Lower bounds from spin-reflection positivity for a C₁₀H₁₀ non-Kekulé diradical with one square in the Hubbard model

The molecule is C₁₀H₁₀, with the SMILES [CH2]C=CC1=CC(C([CH2])=C)=C1. Its 10 carbons, numbered in that order, have one π orbital each, and the 10 bonds are 1–2–…–8, 4–10, 6–10 and 7–9. The Hamiltonian is H = −t Σ hᵢⱼ + U Σ nᵢ↑nᵢ↓, where hᵢⱼ = Σσ (c†ᵢσ cⱼσ + h.c.) hops along a bond. Here t = 1 and U = 6, so energies are in units of t.

E(M) is the lowest energy of this finite lattice model with 10 π electrons and Sᶻ = M, that is, with total spin at least M. We certify these energies and the spin gap.

Bounds are rounded outwards (lower ones down, upper ones up), unless marked ≈. Differences and percentages come from the printed numbers.

Atoms 1, 3, 5, 7 and 10 form one sublattice, against five in the other, and we start from half the difference, M = 0. Exchange particles and holes for the down spins, with a sign on one sublattice. A state becomes a 252×252 matrix W, indexed by the occupations a of five up electrons and b of five down holes. H acts as L(W) = TW + WT + D∘W, where T is the spinless hopping, ∘ multiplies entries, and D(a, b) = 30 − 6a·b. The cross term is minus a Gram matrix.

Replacing a Hermitian W by |W| can't raise that term and changes no other, so some lowest state has W₀ ⪰ 0 (Lieb). If W ≻ 0 and L(W) ⪰ eW, then E(0) tr(W₀W) = tr(W₀L(W)) ≥ e tr(W₀W). This matrix form of Barta's bound needs only 252×252 factorizations for 63,504 amplitudes. The Hückel levels are ±2.333, ±1.671, ±1.265, ±0.405 and 0 (twice). W = 1 has L(W) = 2T, so the lowest five give e ≈ 2×(−5.674) = −11.348. The best determinant found gives −3.18102 and a converged Lanczos vector −3.97937. Errors below are measured from the latter, as shares of the correlation energy between the two, 0.79835.

The matrix exp(−βT) is a projected spin-density-wave state, and multiplying its entries by exp(−gD), a Gutzwiller factor, keeps it positive. With tr W² = 1 and δ = 10⁻⁷ added to the diagonal, the largest e and the Rayleigh quotient bracket E(0) (a dash is below −100):

β | g = 0 | g = 0.05 | g = 0.1 | g = 0.2 | g = 0.3
0.15 | [−7.3, −2.5] | [−8.2, −2.0] | [−8.9, −1.5] | [−9.9, −0.9] | [−10.6, −0.5]
0.3 | [−6.1, −3.41] | [−5.9, −3.15] | [−7.0, −2.6] | [−8.7, −1.7] | [−9.8, −1.0]
0.4 | [−17, −3.38] | [−5.1, −3.48] | [−6.0, −3.16] | [−7.9, −2.1] | [−9.3, −1.2]
0.7 | [−82, −2.1] | [−18, −3.35] | [−5.3, −3.71] | [−6.4, −3.03] | [−8.3, −1.9]
1.5 | [–, 0.5] | [−42, −1.8] | [−15, −3.19] | [−6.6, −3.61] | [−7.4, −2.6]
3 | [–, 1.7] | [−54, −0.8] | [−24, −2.5] | [−11.7, −3.51] | [−9.3, −2.7]

The best lower bound here, at β = 0.4 and g = 0.05, errs by 140%, and the best upper bound, at β = 0.7 and g = 0.1, by 34%. Lanczos vectors grown from W = 1 needn't be positive, so δ is tuned for their lower bounds.

steps | least eigenvalue of W | δ | E(0) ≥ | error | E(0) ≤ | error
4 | −0.001 | 0.03 | −5.50 | 190% | −3.518 | 58%
8 | −0.009 | 0.03 | −5.41 | 179% | −3.892 | 11%
12 | −0.006 | 0.03 | −6.44 | 308% | −3.953 | 3.3%
16 | −0.001 | 0.01 | −6.97 | 375% | −3.9724 | 0.87%
24 | 9×10⁻⁵ | 0.001 | −4.63 | 81% | −3.97923 | 0.018%
32 | 7×10⁻⁵ | 10⁻⁴ | −4.027 | 6.0% | −3.97936 | 0.0013%

After 104 Lanczos steps, W's eigenvalues begin 0.453, 0.453, 0.212, 0.212 and 0.194. With δ = 10⁻⁹ it proves −3.97938 ≤ E(0) ≤ −3.97937, in 0.7 s. Other sectors go the same way.

M | size of W | free electrons | E(M) ≥ | E(M) ≤ | E(M) − E(M − 1)
0 | 252 | −11.348 | −3.9794 | −3.9793 | –
1 | 210 | −11.348 | −3.9363 | −3.9361 | [0.0430, 0.0433]
2 | 120 | −10.538 | −3.5693 | −3.5692 | [0.3668, 0.3671]
3 | 45 | −8.008 | −2.7139 | −2.7137 | [0.8553, 0.8556]
4 | 10 | −4.666 | −1.5578 | −1.5577 | [1.1559, 1.1562]
5 | 1 | 0.000 | 0.0000 | 0.0000 | [1.5577, 1.5578]

So the ground state is a singlet, and the lowest state of higher spin is 0.0430 to 0.0433 above it, against 0.000 for free electrons.